Casimir bounds for Ni₄Cu₂ as a Möbius ladder with 3 rungs

Sites 1, 2, 3, 5 are Ni²⁺ (s = 1); sites 4, 6 are Cu²⁺ (s = 1/2). H = Σ J Sᵢ·Sⱼ over 9 bonds (model values, cm⁻¹):
J = 60 on 1–4, 3–6
J = 20 on 1–6, 3–4, 4–5, 5–6
J = 10 on 1–2, 2–3, 2–5
Bound E₀, the lowest of its 324 energies, by splitting H into solvable pieces.

Bounds are rounded outwards (lower ones down, upper ones up). Gaps, the slack and its shares come from the printed numbers.

If H is a sum of pieces, E₀ is at least the sum of their lowest eigenvalues. S(A) sums the spins on the sites A, so S(A)² = Σ s(s+1) + 2Σ Sᵢ·Sⱼ. Two such spins of sizes a and b, coupled to c (written a ⊗ b → c), have S(A)·S(B) = [c(c+1) − a(a+1) − b(b+1)]/2. Images are under (1 3)(4 6).

Minimizing each bond, E₀ ≥ −3×10×1×(1 + 1) − 2×60×(1/2)×(1 + 1) − 4×20×(1/2)×(1 + 1) = −260. That would need S₂·S(1,3,5) = −3×2 = −6, below its minimum −4.

A star is a site with some of its neighbours. A linear program shares the couplings among stars:
  10 S₂·S(1,3,5) ≥ −10×1×(3 + 1) = −40
  20 S₄·S(1,3,5) ≥ −20×(1/2)×(3 + 1) = −40; likewise S₆·S(1,3,5)
  40 S₁·S₄ ≥ −40×(1/2)×(1 + 1) = −40; likewise S₃·S₆
Pairs in several pieces get their full J: 40 + 20 = 60 on 1–4 (and pairs equivalent by symmetry). So E₀ ≥ −40 − 2×40 − 2×40 = −200. Bicliques such as S(1,3,5)·S(2,4,6) gain nothing.

Any state's mean energy bounds E₀ from above. A collinear state with 2, 4, 6 down satisfies every bond and gives −2×30 − 7×10 = −130. In a coupled state Sᵢ acts as gᵢS(A) (projection theorem), with g = 1 at first. Joining A to B adds the energy K times the product S(A)·S(B), where K = Σ J gᵢgⱼ over the bonds between them:
  Align S(1,3,5) to 3: g = 1/3.
  Align S(2,4,6) to 2: g = 1/4 for s = 1/2 and 1/2 for s = 1.
  S(1,3,5) with S(2,4,6), 3 ⊗ 2 → 1: product (2 − 12 − 6)/2 = −8, K = 3×10×(1/3)×(1/2) + 2×60×(1/4)×(1/3) + 4×20×(1/4)×(1/3) = 65/3, energy −520/3.
So E₀ ≤ −520/3, with S = 1.

method | certified E₀ | relative gap to −183.99
9 bonds | ≥ −260.00 | 41%
+ 24 stars | ≥ −200.00 | 8.7%
+ 16 bicliques | ≥ −200.00 | 8.7%
+ mixtures of S(A)², S(B)², S(A)·S(B) (<0.1 s) | ≥ −200.00 | 8.7%
SDP, ⟨O†O⟩ ≥ 0 for O linear in the spins (9 moments, <0.1 s) | ≥ −304.95 | 66%
SDP, O quadratic (60 moments, <0.1 s) | ≥ −184.14 | 0.082%
collinear | ≤ −130.00 | 29%
coupled | ≤ −173.33 | 5.8%
diagonalization (blocks ≤ 21, <0.1 s) | −184.00 to −183.99 | 0

Uncertified ⟨Sᵢ·Sⱼ⟩, averaged over images, in the ground state (coupled state in brackets): −1.254 (−1.333) on 1–2, −0.886 (−0.667) on 1–4, −0.472 (−0.667) on 1–6, −1.403 (−1.333) on 2–5, −0.492 (−0.667) on 4–5. The last split's slack, −183.99 + 200 = 16.01, divides among its pieces by how far their means in that state (from unrounded correlations) exceed their minima:
piece | mean | minimum | share with images
40 S₁·S₄ | −35.44 | −40 | 57%
20 S₄·S(1,3,5) | −37.0 | −40 | 37%
10 S₂·S(1,3,5) | −39.10 | −40 | 6%

Diagonalization finds S = 1 for the ground state. It puts other total spins, led by 2, above −159.00, so at least 24.99 cm⁻¹ higher.